Excited levels of the attractive Hellmann potential, bounded by tangent power laws

In the continuum in three dimensions, H = −½∇² + V(r) in atomic units, with V(r) = −(1 + 10e^(−0.2r))/r. A level (n,ℓ) has n radial nodes and angular momentum ℓ. Bound (0,5), (1,4), (0,6), (1,5), (0,8), (3,4), (2,8) and (8,1), with errors relative to each level's binding energy.

Bounds are rounded outwards (lower ones down, upper ones up). Errors and gaps come from the printed numbers.

Here V′ = 1/r² + 2(5 + r)e^(−0.2r)/r² is positive, and V″ = −2/r³ − 0.4(50 + 10r + r²)e^(−0.2r)/r³. If V is a convex function of h(r), each tangent c + a h lies below V and bounds every level from below, by min–max. Concavity gives upper bounds. Any contact radius t is valid. The tables round the best t, and give the tangent's a and c, the level in the potential a h, and the bound that results. Errors are measured from the middle of the node count's intervals, in the last table.

For h = −1/r, rV″ + 2V′ = −0.4e^(−0.2r) is negative, so V is concave in h. Then a = 1 + 2(5 + t)e^(−0.2t) and c = 2e^(−0.2t). The Coulomb levels give E ≤ c − 0.5a²/N², with N = n + ℓ + 1. This is best where t³V′ = t + 2t(5 + t)e^(−0.2t) equals N².
level | N | t | a | c | level of a h | upper | error
(0,5) | 6 | 3.9 | 9.1596 | 0.9168 | −1.1653 | −0.248 | 11%
(1,4) | 6 | 3.9 | 9.1596 | 0.9168 | −1.1653 | −0.248 | 25%
(0,6) | 7 | 49 | 1.006 | 0.00011 | −0.01033 | −0.0102 | 59%
(1,5) | 7 | 49 | 1.006 | 0.00011 | −0.01033 | −0.0102 | 85%
(0,8) | 9 | 81 | 1.000016 | 0.00000018 | −0.00617304 | −0.0061728 | 0.020%
(3,4) | 8 | 64 | 1.0004 | 0.00001 | −0.00782 | −0.0078 | 74%
(2,8) | 11 | 121 | 1.00000 | 6×10⁻¹¹ | −0.00413223 | −0.0041322 | 0.051%
(8,1) | 10 | 100 | 1.000 | 4×10⁻⁹ | −0.00500 | −0.0049 | 74%

From below, V ≥ −11/r gives E ≥ −60.5/N²: −1.69 for (0,5), −1.69 for (1,4), −1.24 for (0,6), −1.24 for (1,5), −0.747 for (0,8), −0.946 for (3,4), −0.500 for (2,8) and −0.605 for (8,1).

A validated node count gives the true levels. They are shown with the gap between the best bounds above, the uncertified mean radius, and the local power 1 + rV″/V′ there:
level | E between | envelope gap | ⟨r⟩ | power
(0,5) | −0.2800 and −0.2799 | 515% | 4.38 | −1.36
(1,4) | −0.3306 and −0.3305 | 436% | 4.93 | −1.43
(0,6) | −0.02499 and −0.02498 | 4920% | 8.38 | −1.87
(1,5) | −0.06950 and −0.06949 | 1770% | 8.47 | −1.89
(0,8) | −0.00617406 and −0.00617405 | 12000% | 85.4 | −1.00
(3,4) | −0.03047 and −0.03046 | 3080% | 17.7 | −2.57
(2,8) | −0.00413431 and −0.00413430 | 12000% | 145 | −1.00
(8,1) | −0.01858 and −0.01857 | 3230% | 40.8 | −1.19

Of the seven steps between these levels in order of energy, the envelopes prove none. Concavity in −1/r itself (Baumgartner–Grosse–Martin) puts (1,4) below (0,5) and (1,5) below (0,6), in fact by 0.051 and 0.045.